An infinite GaS-type layer of AlSe, with a cell of 7.1 bohr and model ions

The sheet has two axes of 7.1 bohr at 120°, and each cell holds Al at ±(0, 0, 2.35) and Se at (1/3, 2/3, 4.55), (1/3, 2/3, −4.55), given as two fractions of those axes and a height z in bohr. The atoms are clamped model ions, with Z = 3, r_c = 1.15 for Al, and Z = 6, r_c = 0.85 for Se. They repel as point charges, and attract an electron by −Z[erf(2r/r_c + 2) + erf(2r/r_c − 2)]/2r. Electrons, N = 18 per cell, move in all of three-dimensional space with kinetic energy p²/2 and repulsion 1/r (atomic units). Bound the ground-state energy per cell, e, in the limit of large periodic supercells.

Bounds are rounded outwards (lower ones down, upper ones up). Gaps and percentages come from the printed numbers.

From below. Replace the repulsion by erf(r/s)/r with s = 1.6, which is smaller and has a positive Fourier transform. Its energy then lies above its tangent at any reference charge (Onsager). Neutralize each ion by Gaussian clouds ∝ exp(−r²/w²), with the charges Al 1.6 (w = 2.3) + 1.4 (w = 3.1); Se 6 (w = 1.7). The electrons become independent, and a cloud of charge q adds q erf(r/√(w² + s²))/r to its ion's potential, which makes it short-ranged:

r | 0.5 | 1 | 2 | 3 | 4
Al | 0.76 | −0.0095 | −0.52 | −0.17 | −0.054
Se | 1.4 | −1.4 | −0.68 | −0.14 | −0.023

The constants per cell are −N/(s√π) = −6.347 for the electrons' self-energy, −16.547 for the clouds', and 1.944 from the leftover repulsions Σqq′ erfc(d/√(w² + w′² + s²))/d between sites at distance d. They come from these pairs, at unrounded d:

pair | d | number per cell | energy
Al–Se | 4.652 | 6 | 1.528
Al–Al | 4.700 | 1 | 0.207
Al–Al | 7.100 | 6 | 0.126
Se–Se | 7.100 | 6 | 0.015
Al–Se | 8.026 | 6 | 0.025
others | – | – | 0.043

Neumann walls can only lower the levels, so cut space at a centred slab of thickness 19. Outside it the potential exceeds −0.0042, so nothing there lies below the Fermi level, −0.148. Each screened ion's potential is negative from the walls on, so adding its mirror images lowers the potential inside and makes it periodic. Those bands are certified with 2518 cosine and plane waves, where a Schur complement for the others costs 0.0070, and on 100 k-points, where concavity in k costs 0.031. With both allowances they sum to at least −6.267, and the occupied ones, with all but the farthest waves' part of that complement, are:

band | parity | near k = 0 | sampled range | electrons | energy
1 | even in z | −0.688 | −0.688 to −0.661 | 2 | −1.341
2 | odd in z | −0.686 | −0.686 to −0.660 | 2 | −1.338
3 | even in z | −0.335 | −0.361 to −0.329 | 2 | −0.688
4 | odd in z | −0.261 | −0.344 to −0.260 | 2 | −0.627
5 | even in z | −0.204 | −0.293 to −0.204 | 2 | −0.524
6 | odd in z | −0.202 | −0.285 to −0.202 | 2 | −0.491
7 | even in z | −0.204 | −0.254 to −0.204 | 2 | −0.470
8 | odd in z | −0.202 | −0.227 to −0.202 | 2 | −0.440
9 | even in z | −0.159 | −0.174 to −0.148 | 2 | −0.317
The energies total −6.236. Concavity, the farthest waves and rounding take off another 0.031.

From above. Take Bloch orbitals that vanish on the walls (2409 waves, periodic parts frozen around each of 25 k-points). Confining the electric field to the slab can only raise its energy (Thomson), which bounds the electrostatics by an Ewald sum over mirror images, whose cores only repel. The freezing damps exchange at separation r by no more than a factor 1 − (r/16)², and what lies beyond is negative and dropped.

trial state | kinetic | ions and Hartree ≤ | exchange ≤ | e ≤ | time
unpolarized | 7.804 | −25.023 | −4.999 | −22.21 | 30 s

The lower bound depends on the clouds as follows, each with its own s. The sums list the three constants in the order above, and gaps are relative to the trial state's exchange energy.

clouds | s | constants + bands | e ≥ | gap to −22.21, over 4.999 | time
points (w = 0) | 2.4 | −4.231 − 21.157 + 0.154 − 4.970 | −30.21 | 160% | 8 s
Al 3 (w = 2.6); Se 6 (w = 1.7) | 1.6 | −6.347 − 16.599 + 1.722 − 5.993 | −27.22 | 100% | 7 s
Al 1.6 (w = 2.3) + 1.4 (w = 3.1); Se 6 (w = 1.7) | 1.6 | −6.347 − 16.547 + 1.944 − 6.267 | −27.22 | 100% | 7 s

At fixed clouds, s trades two losses, measured here in the best trial state: the dropped repulsion erfc(r/s)/r, mirror images included, and the energy of the density's fluctuations about its mean.

s | dropped repulsion | fluctuations | constants + bands | e ≥
0.72 | 0.430 | 9.48 | −14.105 − 18.838 + 1.346 − 1.578 | −33.18
1.1 | 1.01 | 4.98 | −9.232 − 17.955 + 1.539 − 2.843 | −28.50
1.6 | 2.15 | 2.62 | −6.347 − 16.547 + 1.944 − 6.267 | −27.22
2 | 3.31 | 1.73 | −5.078 − 15.368 + 2.415 − 9.708 | −27.74
2.4 | 4.67 | 1.21 | −4.231 − 14.227 + 3.038 − 13.479 | −28.90

The walls can also be moved in. The spreads are the electrons' uncertified rms z.

slab | potential outside ≥ | e ≥ (Neumann) | spread | e ≤ (Dirichlet) | spread
15 | −0.165 | −27.44 | 4.31 | −21.94 | 4.13
17 | −0.030 | −27.25 | 4.24 | −22.17 | 4.19
19 | −0.0042 | −27.22 | 4.22 | −22.21 | 4.22

So −27.22 ≤ e ≤ −22.21, a gap of 0.278 per electron. Per cell it is 100% of the trial exchange energy and 23% of the upper bound's size. Narrowing the slab to 15 costs 0.22 below and 0.27 above. At s = 1.6 the two losses make up 42.9% and 52.3% of the gap, and the band sum's allowances 0.8%, which leaves 4.0% for the rest.